Anharmonic zero-point energy of the dichlorofluoromethyl radical

In dimensionless normal coordinates q ∈ ℝ⁶, without rotational and Coriolis terms, model the dichlorofluoromethyl radical (SMILES F[C](Cl)Cl) by H = Σωᵢ(pᵢ² + qᵢ²)/2 + V₃ + V₄ + 0.15Σqᵢ⁶, with pᵢ = −i∂ᵢ. In cm⁻¹, ω₁ = 1151 (C–F stretch), ω₂ = 891 (C–Cl stretch), ω₃ = 585 (C–Cl stretch), ω₄ = 458 (bend), ω₅ = 379 (bend) and ω₆ = 280 (bend), and

V₃ = −80q₁³ − 29q₁²q₃ + 53q₁q₂² + 32q₁q₃² − 42q₁q₃q₄ + 16(q₁q₃q₆ + q₁q₄²) − 95q₂²q₃ − 53q₂q₃q₅ − 45q₃²q₄ − 18q₃²q₆ + 22q₃q₄² − 14q₃q₅² − 7.3q₄³ − 13q₄q₅² + 8.1q₅²q₆,
V₄ = 7.5q₁⁴ − 5.4q₁²q₂² − 3.9q₁²q₃² − 8.1q₁²q₄² − 5.6q₁²q₅² − 0.23q₁²q₆² + 1.9q₂⁴ + 10q₂²q₃² − 1.6q₂²q₄² + 1.5q₂²q₅² − 3q₂²q₆² − 0.52q₃⁴ − 3.1q₃²q₄² + 0.78q₃²q₅² − 0.12q₄⁴ + 0.6q₄²q₅² + 0.45q₄²q₆² + 0.15q₆⁴.

These are the leading terms, rounded, of a fit to B3LYP/def2-TZVPP gradients, and the sextic wall is added by hand. Bound the lowest eigenvalue E. All claims are about this model, not about experiment.

Bounds, including any figure marked "at least", are rounded outwards (lower ones down, upper ones up), and the threshold for t is rounded up. Widths and percentages come from the printed numbers.

The wall is needed. Without it, the potential along q = t(0, 0, 0, 1, 0, 0) is 229t² − 7.3t³ − 0.12t⁴, negative beyond t = 22.9, so a wave packet moved out there has arbitrarily low energy.

The harmonic ground state has energy 1872, plus ¾(7.5 + 1.9 − 0.52 − 0.12 + 0.15) + ¼(−5.4 − 3.9 − 8.1 − 5.6 − 0.23 + 10 − 1.6 + 1.5 − 3 − 3.1 + 0.78 + 0.6 + 0.45) = 2.2825 from V₄ and 1.6875 from the wall. So E ≤ 1875.97. At second order, V₃'s mean slopes lower this by 69.5²/2302 + 58²/1170 + 39.95²/916 + 4.95²/560 = 6.75961, and its three-quantum states by 3.66604 (1.39010 from q₁³). The result, 1865.54435, is no bound.

For polynomials Wᵢ(q), ‖(∂ᵢ + Wᵢ)ψ‖² ≥ 0 says that pᵢ² ≥ ∂ᵢWᵢ − Wᵢ². So E ≥ L if the potential plus Σωᵢ(∂ᵢWᵢ − Wᵢ²)/2 − L is a sum of squares. A semidefinite program finds W and Gram matrices of sizes 50 and 34, which are then made exact and checked. The slack is the distance from L to the best upper bound, 1865.54, relative to the 10.4 by which the harmonic state lies above that.

terms in Wᵢ | coefficients | L | slack | time
linear | 24 | 1315.2 | 5290% | 1.2 s
linear, and qᵢ², qᵢ³ | 34 | 1667.3 | 1910% | 1.0 s
any quadratic (without qᵢ³) | 92 | 1806.4 | 569% | 1.1 s
cubic in qᵢ and one other mode | 132 | 1831.5 | 327% | 1.2 s
any cubic | 268 | 1864.4 | 11% | 3.2 s

Ritz's method gives E ≤ 1869.18 with up to 2 quanta (28 states), 1865.56 with up to 4 quanta (210 states) and 1865.54 with up to 6 quanta (924 states). Up to 10 quanta change none of these digits.

The last certificate's largest terms are

W₁ ≈ 0.996q₁ − 0.069q₁² − 0.044 − 0.02q₁q₃
W₂ ≈ 1.001q₂ − 0.08q₂q₃ + 0.035q₁q₂ − 0.03q₃q₅
W₃ ≈ 0.997q₃ − 0.076 − 0.057q₃q₄ − 0.039q₂²
W₄ ≈ 0.998q₄ − 0.065 + 0.03q₃q₄ − 0.027q₃²
W₅ ≈ 0.996q₅ − 0.03q₂q₃ − 0.022q₄q₅ − 0.021q₃q₅
W₆ ≈ 1.002q₆ − 0.015 − 0.013q₃² − 0.01q₂²q₆

To first order, −80q₁³ calls for 3·(−80)/3453 = −0.070 as the coefficient of q₁² in W₁; the optimum has −0.069. The dual program is a relaxation: it minimizes the energy over moments of q that obey just these inequalities. The next table gives the fall in L when one Wᵢ alone is kept linear, and uncertified moments for linear W / cubic W / the best Ritz state.

mode | loss | ⟨q⟩ | ⟨q²⟩ | ⟨q⁴⟩
1 (1151) | 91 | −0.015 / 0.061 / 0.060 | 0.693 / 0.512 / 0.511 | 14.21 / 0.75 / 0.79
2 (891) | 22 | 0 | 0.681 / 0.503 / 0.503 | 11.82 / 0.74 / 0.76
3 (585) | 36 | 0.056 / 0.101 / 0.100 | 1.116 / 0.518 / 0.516 | 25.65 / 0.82 / 0.80
4 (458) | 9.4 | 0.152 / 0.091 / 0.091 | 0.930 / 0.516 / 0.514 | 20.82 / 0.82 / 0.80
5 (379) | 0.32 | 0 | 0.696 / 0.505 / 0.504 | 10.61 / 0.77 / 0.76
6 (280) | 0.27 | 0.050 / 0.018 / 0.018 | 0.555 / 0.501 / 0.499 | 5.06 / 0.75 / 0.75

Of the first row's slack, the second row (one-mode terms) removes 64%, and the fourth (those and pairs of modes) 94%. For this model of the dichlorofluoromethyl radical, 1864.4 ≤ E ≤ 1865.54, a width of 0.061% of E. The harmonic value 1872 is too high by at least 6.4, and the second-order one is too high by at least 0.0043. With the wall raised from 0.15, the same methods give [1866.7, 1869.1] (width 2.4) at 0.45 and [1873.9, 1880.5] (width 6.6) at 1.5.

Gaps and ratios use the printed bounds unless stated. Intermediate decimals and uncertified values are each rounded from full precision, but the second-order result uses the printed terms. The final lower bound is the row 'any cubic', and needs its whole certificate, not just the terms printed.